Delsarte–Yudin bounds for 88 particles on the sphere S² with the long-range repulsion −√r

N = 88 classical particles lie on the unit sphere in ℝ³, and r is the chord between two. The energy E sums −√r over all 3828 pairs, and E₀ is its minimum.

Bounds are rounded outwards (lower ones down, upper ones up). Gaps come from the printed bounds, and shares of the gap are rounded so that they add up.

With t = x·y = 1 − r²/2, a pair has f(t) = −(2 − 2t)^(1/4). The zonal polynomials of S² are P₁ = t, P₂ = (3t² − 1)/2, P₃ = (5t³ − 3t)/2, P₄ = (35t⁴ − 30t² + 3)/8, P₅ = (63t⁵ − 70t³ + 15t)/8, P₆ = (231t⁶ − 315t⁴ + 105t² − 5)/16, P₇ = (429t⁷ − 693t⁵ + 315t³ − 35t)/16, … By the addition theorem, each structure factor S_k = 1 + (1/44) Σ_pairs P_k(t) is a sum of squares. For h = Σ c_k P_k,
E = 3872 c₀ − 44 h(1) + Σ_pairs (f − h) + 44 Σ_(k≥1) c_k S_k,
so E₀ ≥ 3872 c₀ − 44 h(1) if h ≤ f and c₁, c₂, … ≥ 0.

Where should h touch f? The uniform moments are ⟨t^j⟩ = 0, 1/3, 0, 1/5, 0, 1/7, 0, 1/9, 0, … If S₁ to S_m vanished, a particle's 87 partners would have Σ t^j = 88⟨t^j⟩ − 1 = −1, 85/3, −1, 83/5, −1, 81/7, −1, 79/9, −1, … up to j = m. Rule m, the Gauss or Radau quadrature for these sums, puts w partners at each root t of a polynomial. As f's derivatives are nonnegative, its Hermite interpolant there is an h ≤ f. Each has c_k ≥ 0, and proves E₀ ≥ 44 Σ w f. The last column is the rule's own 1 + Σ w P_(m+1)(t), which no real configuration can make negative. The table skips some m, and its entries are calculated from the unrounded t and w.
m | polynomial | t (w) | f(t) | lower bound | S_(m+1)
1 | 87t + 1 | −0.011 (87) | −1.193 | −4566 | −42
2 | (t + 1)(129t − 41) | −1 (21.74), 0.318 (65.26) | −1.414, −1.081 | −4456.2 | −47
3 | 126t² + 3t − 41 | −0.582 (43.47), 0.559 (43.53) | −1.334, −0.9693 | −4407.7 | −32
4 | (t + 1)(205t² − 76t − 41) | −1 (9.66), −0.299 (44.54), 0.669 (32.8) | −1.414, −1.270, −0.9017 | −4390.3 | −34
6 | (t + 1)(665t³ − 255t² − 285t + 51) | −1 (5.42), −0.581 (28.54), 0.165 (33.71), 0.800 (19.32) | −1.414, −1.334, −1.137, −0.7957 | −4374.96 | −28
7 | 630t⁴ + 35t³ − 525t² − 15t + 51 | −0.863 (15.08), −0.350 (28.28), 0.321 (28.3), 0.836 (15.33) | −1.389, −1.282, −1.080, −0.7563 | −4371.69 | −22
11 | 6006t⁶ + 693t⁵ − 7875t⁴ − 630t³ + 2520t² + 105t − 115 | −0.934 (7.38), −0.668 (15.53), −0.255 (20.16), 0.213 (20.19), 0.628 (15.68), 0.901 (8.07) | −1.402, −1.352, −1.259, −1.120, −0.9287, −0.6668 | −4367.591 | −16
15 | degree 8 | −0.963 (4.19), −0.809 (9.21), …, 0.454 (13.64), 0.729 (10.38), 0.917 (6.05) | −1.408, −1.379, …, −1.022, −0.8579, −0.6377 | −4367.0706 | −5.5
16 | degree 9 | −1 (0.95), −0.922 (5.72), …, 0.469 (13.01), 0.733 (10.07), 0.918 (5.99) | −1.414, −1.400, …, −1.015, −0.8544, −0.6368 | −4367.0620 | 2.4
At m = 17, the rule has a root outside (−1, 1). Rule 16 has S₁₈ = 19, S₁₉ = −3.0, S₂₀ = −5.8, S₂₁ = 0.66, S₂₂ = −0.42.

For an explicit h of degree 6, round the nodes to −1, −0.6, −0.6, 0.2, 0.2, 0.8, 0.8 (doubled where h is tangent). Calculated unrounded and shown to 5 decimals, f's divided differences are
order 0: −1.41421, −1.33748, −1.33748, −1.12468, −1.12468, −0.79527, −0.79527
order 1: 0.19183, 0.20898, 0.266, 0.35146, 0.54902, 0.99409
order 2: 0.04287, 0.07127, 0.10683, 0.32926, 0.74178
order 3: 0.02366, 0.04445, 0.15888, 0.68753
order 4: 0.01732, 0.08173, 0.37761
order 5: 0.03578, 0.21134
order 6: 0.09753
h = −1.41421 + 0.19183(t + 1) + 0.04287(t + 1)(t + 0.6) + 0.02366(t + 1)(t + 0.6)² + 0.01732(t + 1)(t + 0.6)²(t − 0.2) + 0.03578(t + 1)(t + 0.6)²(t − 0.2)² + 0.09753(t + 1)(t + 0.6)²(t − 0.2)²(t − 0.8)
= −1.18999 + 0.30303t + 0.11381t² + 0.01073t³ + 0.01151t⁴ + 0.13332t⁵ + 0.09753t⁶
= −1.13582 + 0.3666 P₁ + 0.1289 P₂ + 0.06354 P₃ + 0.03303 P₄ + 0.01693 P₅ + 0.00676 P₆.
Here f − h = (t + 1)(t + 0.6)²(t − 0.2)²(t − 0.8)² f⁽⁷⁾(ξ)/5040 ≥ 0, h(1) = −0.5201 and E₀ ≥ −4375.1.

Rule 16 violates S₁₉ ≥ 0. Linear programs go further, with h ≤ f proved in interval arithmetic.
degree | k > 16 held at S_k ≈ 0 | nearest shells t (w) with w ≥ 0.01, uncertified | lower bound | next S_k ≤ −0.002 (k ≤ 42) | seconds
19 | 19 | 0.469 (12.98), 0.734 (10.06), 0.918 (5.99) | −4367.0618 | S₂₀ = −8.7 | 0.09
20 | 19, 20 | 0.473 (12.76), 0.734 (10), 0.918 (5.98) | −4367.0607 | S₂₁ = −8.2 | 0.08
21 | 19, 20, 21 | 0.479 (12.35), 0.735 (9.91), 0.918 (5.97) | −4367.0595 | S₂₂ = −10 | 0.1
22 | 19, 20, 21, 22 | 0.492 (11.13), 0.737 (9.75), 0.918 (5.95) | −4367.0579 | S₂₃ = −9.9 | 0.1
42 | 19, 20, 21, 22, 23, 24, 25, 26, 27, 28, 29, 32, 33, 37, 38, 39, 40, 41 | 0.689 (5.51), 0.764 (5.36), 0.919 (5.83) | −4367.0499 | – | 0.3

The best of 1000 numerical descents has, numerically, the point group D2, 22 kinds of site and the Delaunay coordinations 5 (×12), 6 (×76), with t from −1 to 0.931. Its verified energy gives −4367.0499 ≤ E₀ ≤ −4367.0182. Random positions average −4330.89, so the correlation energy (the amount that the upper bound saves) is 36.13. Relative to the correlation energy, the gap is 551% at degree 1, 247% at 2, 113% at 3, 64% at 4, 22% at 6, 13% at 7, 1.6% at 11, 0.15% at 15, 0.12% at 16, 0.12% at 19, 0.12% at 20, 0.11% at 21, 0.11% at 22 and 0.088% at 42.

Of the remaining gap of 0.0317, Σ (f − h) supplies 37.1% (all shares are uncertified, and from unrounded values). Here the trial's pairs are assigned to the relaxed optimum's nearest shell in t, for the first 7 of 18:
r | partners, relaxed | partners, trial | share of gap
0.403 | 5.83 | 5.86 | 34.2%
0.687 | 5.36 | 5.32 | 2.3%
0.789 | 5.51 | 5.82 | 0.4%
1.020 | 9.44 | 9.14 | 0.2%
1.138 | 4.88 | 5.27 | under 0.1%
1.270 | 2.16 | 3.18 | under 0.1%
1.328 | 9.75 | 7.82 | under 0.1%
The S_k supply 62.9%, with 28.3% from those that the next table leaves out. Forbidding P_k at degree 42 adds the last column to the relative gap. A 0 means zero within the solvers' tolerance.
k | c_k | relaxed S_k | trial S_k | share of gap | loss
1 | 0.375 | 0 | 0 | 0% | 2200%
2 | 0.141 | 0 | 2.0×10⁻⁶ | under 0.1% | 453%
12 | 0.00196 | 0 | 0.028 | 7.5% | 1.2%
13 | 0.00109 | 0 | 0.044 | 6.7% | 0.66%
14 | 0.000543 | 0 | 0.030 | 2.3% | 0.30%
15 | 0.000221 | 0 | 0.098 | 3.0% | 0.11%
16 | 5.84×10⁻⁵ | 0 | 1.7 | 13.5% | 0.0048%
17 | 0 | 9.3 | 8.0 | 0% | 0
18 | 0 | 5.5 | 3.3 | 0% | 0
19 | 2.61×10⁻⁵ | 0 | 0.43 | 1.6% | 0.013%

No slack term can exceed the gap, so a ground state has every r ≥ 0.18 (by interval bounds on the last f − h; the trial's least is 0.372) and S₁ ≤ 0.0317/(44c₁) ≤ 0.0020, or |Σx| ≤ 0.42.